Bose–Bose mixture on the sawtooth chain at filling 3/4 + 1/4

Each site of the infinite sawtooth chain (a base chain of A sites, with a tip B joined to both ends of each base bond) holds any number of bosons a and b, with n = n_a + n_b. An A site (1/2 of all) has 2 tip bonds and 2 base bonds, and a B site has 2 tip bonds.
H = −Σ_tip K_ij − 2 Σ_base K_ij + Σ u_i, with K_ij = a_i†a_j + b_i†b_j + h.c. and u = 8n_a(n_a − 1) + 8n_b(n_b − 1) + 12n_a n_b.
Bound e, the lowest energy per site at mean density ⟨n_a⟩ = 3/4 and ⟨n_b⟩ = 1/4.

Bounds and percentage ranges are rounded outwards (lower ends down, upper ends up). Gaps and other percentages come from the printed numbers.

Anderson's bound writes H as a sum of overlapping cluster Hamiltonians h, each at least its lowest level. A chemical potential handles the density: replacing u by v = u − 5.9n_a − 5.4n_b shifts e by −5.775. Each h conserves N = Σ n, so small N can be diagonalized (levels at or near the minimum are rounded down, to certified floors). For the tail of large N, h is bounded by a sum of one-site floors, since ±K_ij ≤ n_i + n_j, and minimizing over the composition gives u ≥ 7n² − 8n. Of the coefficients of n_a and n_b, the lower is used for n.
A tip bond, from A to B, has h = −K₁₂ + (1/6)v₁ + ½v₂. On |0, a²⟩, |a, a⟩, |a², 0⟩ it is [2.1, −√2, 0; −√2, −59/15, −√2; 0, −√2, 0.7]. For N = 0…3 the lowest levels, with their (N_a, N_b), are 0, −3.369 (1, 0), −4.6083 (2, 0), −4.073 (2, 1). For whole n the floor is (7/6)n² − (199/60)n ≥ 3n − 8.45 on A and 3.5n² − 7.95n ≥ 3n − 7.9 on B, so h ≥ 3N − 16.35, which is at least −4.35 from N = 4 on.
A base bond has h = −2K₁₂ + (1/3)(v₁ + v₂). On |a, b⟩, |ab, 0⟩ (symmetrized) it is [−113/30, −4; −4, 7/30]. For N = 0…4 the lowest levels, with their (N_a, N_b), are 0, −3.967 (1, 0), −6.2389 (1, 1), −6.211 (2, 1), −4.103 (2, 2). For whole n the floor is (7/3)n² − (199/30)n ≥ 5n − 209/15 on each end, so h ≥ 5N − 418/15, which is at least −2.8667 from N = 5 on.
So e ≥ 5.775 − 4.6083 + 1/2 × (−6.2389) ≥ −1.953.

For the star of bonds around an A site, let h be 0.78u − 3.94n_a − 3.71n_b at the centre, plus the mean of u − 5.06n_a − 4.73n_b − 2K over its 2 tip neighbours, plus the mean of 0.22u − 1.12n_a − 1.02n_b − 2K over its 2 base neighbours. For N = 0…11 the lowest levels, with their (N_a, N_b), are 0, −5.142 (1, 0), −8.193 (2, 0), −10.505 (2, 1), −11.8 (3, 1), −12.505 (4, 1), −12.5097 (4, 2), −11.883 (4, 3), −10.594 (5, 3), −8.717 (5, 4), −6.237 (5, 5), −3.259 (6, 5). For whole n the floor is 5.46n² − 14.18n ≥ 4n − 14.52 on the centre, 3.5n² − 7.53n ≥ 4n − 9.06 on each of 2 tips and 0.77n² − 2.44n ≥ 4n − 13.44 on each of 2 tips, so h ≥ 4N − 59.52, which is at least −11.52 from N = 12 on. The stars add up to H with u replaced by u − 5.06n_a − 4.73n_b, so e ≥ 4.9775 + 1/2 × (−12.5097) ≥ −1.278.

Trial states bound e from above. The best Gutzwiller product of one-site states that was found has probabilities P(0), P(1), … ≈ 0.147, 0.684, 0.162, 0.007, <0.001, … with |⟨a⟩| = 0.69 and |⟨b⟩| = 0.48 on A, and 0.077, 0.876, 0.047, <0.001, … with |⟨a⟩| = 0.47 and |⟨b⟩| = 0.27 on B. From its unrounded amplitudes, on-site energy 1.5949 and hopping −2.3337 give e ≤ −0.738. Products of clusters of 2 and 1 sites, holding 1/2 of the base bonds, give −0.789. Matrix-product states of bond dimension 2, 4 and 8 give −0.947, −1.031 and −1.047.

In the table, a cluster's bonds first have equal weights within a class, each with its share of its ends. Then each u, n_a, n_b and bond gets its own weight. The chemical potential is optimized for every entry. Sectors up to the listed N (lower for a row's smaller clusters) are certified one by one, on symmetric states, which hold the lowest level by Perron–Frobenius. An asterisk means that the tail's floor is reached, so a higher N could do better. Gaps from the reweighted bounds to −1.047 are relative to T = 2.31, the size of the hopping energy in the matrix-product state.
clusters | sites | N ≤ | states in the largest sector | e ≥ (equal) | e ≥ (reweighted) | gap | seconds
bonds | 2, 2 | 18 | 100 | −1.951 | −1.847 | 35% | 2
pairs of adjacent bonds of one class | 3, 3, 3 | 8 | 117 | −1.600 | −1.462 | 18% | 2
triangles | 3 | 8 | 117 | −1.564 | −1.564 | 22% | 0.4
stars | 5, 3 | 13 | 19100 | −1.377 | −1.277* | 10% | 23

For the stars, leaving the weights of n, of u or of the bonds unoptimized gives −1.328, −1.366 or −1.313. With all weights free, also making equivalent sites agree on every P(n) up to n = 4 gives −1.275. Thus −1.275 ≤ e ≤ −1.047, and the Gutzwiller bound is too high by 13% to 24% of T.

With the hopping scaled by s, using reweighted pairs of adjacent bonds of one class:
s | e ≥ | Gutzwiller e ≤
1/4 | −0.085 | 0.000
1/2 | −0.364 | −0.0004
3/4 | −0.838 | −0.239
5/4 | −2.198 | −1.384
3/2 | −3.018 | −2.130
2 | −4.843 | −3.824
As e is concave in s, the true hopping energy at s = 1 is at least (−4.843 + 1.047)/1 = −3.796 and at most (−1.047 + 0.364)/0.5 = −1.366.